Gap of a valence-bond solid of spins 3/2, 1 and 2

An infinite chain repeats the sites A, B, C, D, E, of spins 3/2, 1, 3/2, 2, 2. H = Σhᵢ has P(5/2) on AB, P(5/2) on BC, P(5/2) + 3P(7/2) on CD, P(3) + 3P(4) on DE and P(5/2) + 3P(7/2) on EA, where P(J) projects two neighbours on total spin J. Bound the bulk gap Δ.

All bounds are rounded outwards (lower ones down, upper ones up). The percentage width comes from the printed bounds, as does the percentage after “at least”, which is rounded down.

The ground state Ω has n = 1, 1, 2, 2, 2 spin-½ singlets on AB, BC, CD, DE, EA, which caps J at 3/2, 3/2, 3/2, 2, 3/2, and is unique by the AKLT argument. With x = Sᵢ·Sᵢ₊₁:
AB, BC: J = 1/2, 3/2, 5/2 has x = −5/2, −1, 3/2, so h = (2x + 5)(x + 1)/20
CD, EA: J = 1/2, 3/2, 5/2, 7/2 has x = −9/2, −3, −1/2, 3, so h = −(2x + 9)(x + 3)(x − 10)/210
DE: J = 0, 1, 2, 3, 4 has x = −6, −5, −3, 0, 4, so h = −(x + 6)(x + 5)(x + 3)(x − 7)/630

Upper bounds. The single mode ΣuᵢSᵢᶻΩ is orthogonal to Ω. Sᵢᶻ raises a bond's total spin J by at most 1, so the bond costs K|uᵢ − uᵢ₊₁|², with K the product of the top J's probability, the mean squared matrix element and the first penalty. Correlations are ⟨SᵢᶻSⱼᶻ⟩ = (Sᵢ+1)(Sⱼ+1)/3 times −n/(n+2) for each bond between.
bond | J: probability | squared element | K | −n/(n+2)
AB | 1/2: 4/9, 3/2: 5/9 | 3/2 → 5/2: 3/10 | 1/6 | −1/3
BC | 1/2: 4/9, 3/2: 5/9 | 3/2 → 5/2: 3/10 | 1/6 | −1/3
CD | 1/2: 1/2, 3/2: 1/2 | 3/2 → 5/2: 7/10 | 7/20 | −1/2
DE | 0: 1/5, 1: 9/20, 2: 7/20 | 2 → 3: 4/5 | 7/25 | −1/2
EA | 1/2: 1/2, 3/2: 1/2 | 3/2 → 5/2: 7/10 | 7/20 | −1/2
For uᵢ = (−1)ⁱ a cell has energy 394/75 and squared norm 5264/213, so Δ ≤ 0.213. Multiplying uᵢ by 1, 2, 1, 2, 2 on A, B, C, D, E changes these to 689/50 and 14066/213, so Δ ≤ 0.209. Optimizing a plane wave that alters Ω's matrix-product tensors on 1, 2, 3 sites (21, 79, 273 parameters, 0.2 s) gives Δ ≤ 0.209, 0.1794, 0.1781 at a phase per cell of π. On 2 sites, waves with Sᶻ = 0, 1, 2 give 0.1794, 0.1794, 0.514.

On three sites the penalized spins of the two bonds overlap by 6j symbols. The lowest sectors of h₁ + h₂ with several states in which both bonds can be penalized:
sites | total spin | bond spins | overlaps | least nonzero level
ABC | 1 | 5/2 × 5/2 | [[1/10]] | 9/10
ABC | 2 | 5/2 × 5/2 | [[3/10]] | 7/10
ABC | 3 | 5/2 × 5/2 | [[3/5]] | 2/5
BCD | 3/2 | 5/2 × 5/2 | [[3/10]] | 7/10
BCD | 5/2 | 5/2 × 5/2,7/2 | [[6√14/35,1/√35]] | 175E³ − 875E² + 1138E − 294 = 0, E = 0.3422
BCD | 7/2 | 5/2 × 5/2,7/2 | [[3√105/35,2√70/35]] | 35E² − 175E + 194 = 0, E = 1.659
CDE | 3/2 | 5/2,7/2 × 3 | [[3√21/35], [√7/35]] | 175E³ − 875E² + 1195E − 441 = 0, E = 0.6036
CDE | 5/2 | 5/2,7/2 × 3,4 | [[13√14/70,3√30/70], [3√42/70,√10/70]] | 6125E⁴ − 49000E³ + 129250E² − 119310E + 21168 = 0, E = 0.2298
CDE | 7/2 | 5/2,7/2 × 3,4 | [[2√105/35,4/7], [√70/14,√6/14]] | 245E³ − 1960E² + 4736E − 3231 = 0, E = 1.153
EAB has the same least levels as BCD.
DEA has the same least levels as CDE.
Over all sectors, listed or not, the nonzero levels are at least 2/5 on ABC; 0.3422 on BCD and EAB; 0.2297 on CDE and DEA. As H² ≥ Σ(hᵢ + hᵢ₊₁)² − Σhᵢ², and h² is at most its largest weight times h, H² ≥ γH holds with γ, set by DE, equal to 0.2297 + 0.2297 − 3, which is not positive.

Lower bounds. Let εₘ be the least nonzero level of m consecutive terms with open ends. Terms more than 1 apart commute, so their products are ≥ 0, and ‖h‖ ≤ 3. Squaring the block and adding its translates, as Knabe did, then gives Δ ≥ (mεₘ − 3)/(m − 1), which no length below makes positive. More flexibly, a semidefinite program makes Σᵢⱼhᵢhⱼ/(m − |i − j|) − γΣhᵢ/m + Y⊗1 − 1⊗Y ≥ 0 on the block, where Y acts on the excited states of m − 1 terms, within each total spin. Over all translates Y cancels and only distant products are missing, so H² ≥ γH and Δ ≥ γ.
m | largest matrix | εₘ ≥ | its total spin and sites | unknowns in Y | γ | seconds
2 | 4 | 0.2297 | 5/2, CDE | 8 | fails (≈ −0.44) | 0.06
3 | 13 | 0.2073 | 1, CDEA | 92 | 0.0999 | 0.3
4 | 36 | 0.1954 | 2, BCDEA | 1012 | 0.1720 | 1
5 | 147 | 0.1967 | 1/2, ABCDEA | – | not run | 0.3

What mattered at m = 4. Each version of that inequality is limited by a worst block state (uncertified), whose products at distance 0, 1, … add up to about the best γ, in units of its energy. With Y = 0 it has 15, 35, 35, 15% of its energy on successive terms (averaged over degenerate states), whereas Y forces equal shares, on average over where the block starts.
version | % of its energy in the leading parts of h | products by distance | γ
Y = 0 | DE(3): 44.9, CD(5/2): 22.5, EA(5/2): 22.5, AB(5/2): 4.2, the rest: 5.9 | 1.034, −1.208, 0.151, 0.002 | none
no products beyond distance 1 | DE(3): 33, CD(5/2): 22, EA(5/2): 22, AB(5/2): 10, the rest: 13 | 1.051, −1.126 | none
full | DE(3): 35, CD(5/2): 22, EA(5/2): 22, AB(5/2): 10, the rest: 11 | 1.025, −0.974, 0.119, 0.003 | 0.1720

So 0.1720 ≤ Δ ≤ 0.1781, a width of 3.4% of the upper bound. The bound from the best explicit u above is too high by at least 17%.